Density inequalities against level counting for Po

In atomic units and in the continuum, 84 electrons around a fixed charge 84 have H = Σ (pᵢ²/2 − 84/rᵢ) + Σ 1/rᵢⱼ, with 3486 pairs. Bound the lowest energy E.

Final and intermediate bounds are rounded outwards (lower ones down, upper ones up) unless marked ≈, with the constant K rounded down. Gaps come from the printed bounds.

1. No repulsion. The kinetic energy at density ρ is at least K∫ρ^(5/3) (Lieb–Thirring), with K = 2.23 (Frank, Hundertmark, Jex and Nam), and Kρ^(5/3) − Wρ ≥ −cW₊^(5/2) with c = 0.4(0.6/K)^(3/2). Here c ≤ 0.0559. Write 84/r = W + 84/0.46, so that W > 0 only for r < 0.46 and ∫W₊^(5/2) = (5π²/4)·84^(5/2)·√0.46 ≤ 541200. Then E ≥ −0.0559·541200 − 84·84/0.46 ≥ −45600.

2. Screening. By Lieb and Oxford, Σ 1/rᵢⱼ averages at least the Hartree energy D less 1.68∫ρ^(4/3). Since 1.68ρ^(4/3) ≤ 0.06ρ^(5/3) + 0.84²ρ/0.06, that costs 0.84²·84/0.06 ≤ 987.9 and leaves K = 2.17, with c ≤ 0.0582. By convexity D ≥ ∫ρu/r − ½∫u′²dr for any u(r) with u(0) = 0.
Take u = 84 − 84(1 − x)² for x = r/0.42 below 1, and u = 84 beyond. Then (84 − u)/r = W, with W = 84(1 − x)²/r inside and W = 0 outside.
½∫u′²dr = (84²·4/3)/0.84 = 11200 and ∫W₊^(5/2) = 4π·(512/693)·84^(5/2)·√0.42 ≤ 389200, so
E ≥ −0.0582·389200 − 11200 − 987.9 ≥ −34840.
With u = 84 − 84e^(−6r) the potential left over has rW = 84e^(−6r).
½∫u′²dr = 84²·6/4 ≤ 10590 and ∫W₊^(5/2) = 4π·84^(5/2)·√(π/15) ≤ 372000, so
E ≥ −0.0582·372000 − 10590 − 987.9 ≥ −33230.

3. Counting levels instead. Without repulsion the electrons fill the shells −3528/n² as 2, 8, 18, 32, 24, and E ≥ −3528·(2 + 8/4 + 18/9 + 32/16 + 24/25) ≥ −31620.

4. A trial state. For this bound, take the filling 1s² 2p⁶ 2s² 3d¹⁰ 3s² 3p⁶ 4f¹⁴ 4s² 4p⁶ 4d¹⁰ 5g¹⁸ 5s² 5p⁴, which needn't be the atom's own. Average over determinants and drop exchange. By Newton's theorem each pair repels by at most ⟨1/r⟩ of its later member, so each subshell sees a point charge Z* and can be hydrogenic. Within a nodeless one there is a further factor 1 − C(4n, 2n)/16ⁿ, at most 5/8 for 1s, 0.73 for 2p, 0.78 for 3d, 0.81 for 4f and 0.83 for 5g. Some combination of hydrogenic 2p, 3p, 4p and 5p is orthogonal to the 2p, 3p and 4p already chosen, and serves as 5p with energy at most −Z*²/50; likewise for 2s, 3s, 3p, 4s, 4p, 4d and 5s.
1s²: Z* = 84 − 5/16 = 83.6875, energy −2·83.6875²/2 ≤ −7003
2p⁶: Z* = 84 − 2 − 2.5·0.73 = 80.175, energy −6·80.175²/8 ≤ −4821
2s²: Z* = 84 − 8 − 0.5 = 75.5, energy −2·75.5²/8 ≤ −1425
3d¹⁰: Z* = 84 − 10 − 4.5·0.78 = 70.49, energy −10·70.49²/18 ≤ −2760
3s²: Z* = 84 − 20 − 0.5 = 63.5, energy −2·63.5²/18 ≤ −448
3p⁶: Z* = 84 − 22 − 2.5 = 59.5, energy −6·59.5²/18 ≤ −1180
4f¹⁴: Z* = 84 − 28 − 6.5·0.81 = 50.735, energy −14·50.735²/32 ≤ −1126
4s²: Z* = 84 − 42 − 0.5 = 41.5, energy −2·41.5²/32 ≤ −107
4p⁶: Z* = 84 − 44 − 2.5 = 37.5, energy −6·37.5²/32 ≤ −263
4d¹⁰: Z* = 84 − 50 − 4.5 = 29.5, energy −10·29.5²/32 ≤ −271
5g¹⁸: Z* = 84 − 60 − 8.5·0.83 = 16.945, energy −18·16.945²/50 ≤ −103
5s²: Z* = 84 − 78 − 0.5 = 5.5, energy −2·5.5²/50 ≤ −1.2
5p⁴: Z* = 84 − 80 − 1.5 = 2.5, energy −4·2.5²/50 = −0.5
The sum is −19508.7, and rounding up, E ≤ −19500.

Result: −31620 ≤ E ≤ −19500. Relative to the trial state's total binding, 19500, the gaps are 134% (Lieb–Thirring), 78.7% (quadratic screening), 70.4% (exponential screening) and 62.2% (bare shells). A numerical mean field gives −20680 (uncertified), 10940 above the lower bound and 1180 below the upper. Steps 1 and 3 bound the same operator, and step 1 is 13980 lower. With its radius retuned it scales as 1/K, so the semiclassical K = 2.871 would give −45600·2.23/2.871 ≈ −35400. Screening wins back 12370, which is less than that loss of 13980.

Second case. Density inequalities against level counting for Fr³⁺. 84 electrons around a fixed charge 87 have H = Σ (pᵢ²/2 − 87/rᵢ) + Σ 1/rᵢⱼ, with 3486 pairs.

1. No repulsion. Here c ≤ 0.0559. Write 87/r = W + 87/0.45, so that W > 0 only for r < 0.45 and ∫W₊^(5/2) = (5π²/4)·87^(5/2)·√0.45 ≤ 584300. Then E ≥ −0.0559·584300 − 84·87/0.45 ≥ −48910.

2. Screening. By Lieb and Oxford, Σ 1/rᵢⱼ averages at least the Hartree energy D less 1.68∫ρ^(4/3). Since 1.68ρ^(4/3) ≤ 0.06ρ^(5/3) + 0.84²ρ/0.06, that costs 0.84²·84/0.06 ≤ 987.9 and leaves K = 2.17, with c ≤ 0.0582. By convexity D ≥ ∫ρu/r − ½∫u′²dr for any u(r) with u(0) = 0.
Take u = 87 − 3x − 87(1 − x)² for x = r/0.41 below 1, and u = 84 beyond. Then (87 − u)/r = W + 3/0.41, with W = 87(1 − x)²/r inside and W ≤ 0 outside.
½∫u′²dr = (87²·4/3 − 2·3·87 + 3²)/0.82 ≤ 11690 and ∫W₊^(5/2) = 4π·(512/693)·87^(5/2)·√0.41 ≤ 419700, so
E ≥ −0.0582·419700 − 11690 − 84·3/0.41 − 987.9 ≥ −37720.
Take u = 87 − 3x − 87(1 − x)⁴ for x = r/0.73 below 1, and u = 84 beyond. Then (87 − u)/r = W + 3/0.73, with W = 87(1 − x)⁴/r inside and W ≤ 0 outside.
½∫u′²dr = (87²·16/7 − 2·3·87 + 3²)/1.46 ≤ 11500 and ∫W₊^(5/2) = 4π·(524288/969969)·87^(5/2)·√0.73 ≤ 409800, so
E ≥ −0.0582·409800 − 11500 − 84·3/0.73 − 987.9 ≥ −36690.

3. Counting levels instead. Without repulsion the electrons fill the shells −7569/(2n²) as 2, 8, 18, 32, 24, and E ≥ −(7569/2)·(2 + 8/4 + 18/9 + 32/16 + 24/25) ≥ −33910.

4. A trial state.
1s²: Z* = 87 − 5/16 = 86.6875, energy −2·86.6875²/2 ≤ −7514
2p⁶: Z* = 87 − 2 − 2.5·0.73 = 83.175, energy −6·83.175²/8 ≤ −5188
2s²: Z* = 87 − 8 − 0.5 = 78.5, energy −2·78.5²/8 ≤ −1540
3d¹⁰: Z* = 87 − 10 − 4.5·0.78 = 73.49, energy −10·73.49²/18 ≤ −3000
3s²: Z* = 87 − 20 − 0.5 = 66.5, energy −2·66.5²/18 ≤ −491
3p⁶: Z* = 87 − 22 − 2.5 = 62.5, energy −6·62.5²/18 ≤ −1302
4f¹⁴: Z* = 87 − 28 − 6.5·0.81 = 53.735, energy −14·53.735²/32 ≤ −1263
4s²: Z* = 87 − 42 − 0.5 = 44.5, energy −2·44.5²/32 ≤ −123
4p⁶: Z* = 87 − 44 − 2.5 = 40.5, energy −6·40.5²/32 ≤ −307
4d¹⁰: Z* = 87 − 50 − 4.5 = 32.5, energy −10·32.5²/32 ≤ −330
5g¹⁸: Z* = 87 − 60 − 8.5·0.83 = 19.945, energy −18·19.945²/50 ≤ −143
5s²: Z* = 87 − 78 − 0.5 = 8.5, energy −2·8.5²/50 ≤ −2.8
5p⁴: Z* = 87 − 80 − 1.5 = 5.5, energy −4·5.5²/50 ≤ −2.4
The sum is −21206.2, and rounding up, E ≤ −21200.

Result: −33910 ≤ E ≤ −21200. Relative to the trial state's total binding, 21200, the gaps are 131% (Lieb–Thirring), 77.9% (quadratic screening), 73.1% (quartic screening) and 60.0% (bare shells). A numerical mean field gives −22470 (uncertified). Steps 1 and 3 bound the same operator, and step 1 is 15000 lower. With its radius retuned it scales as 1/K, so the semiclassical K = 2.871 would give −48910·2.23/2.871 ≈ −38000. Screening wins back 12220, which is less than that loss of 15000.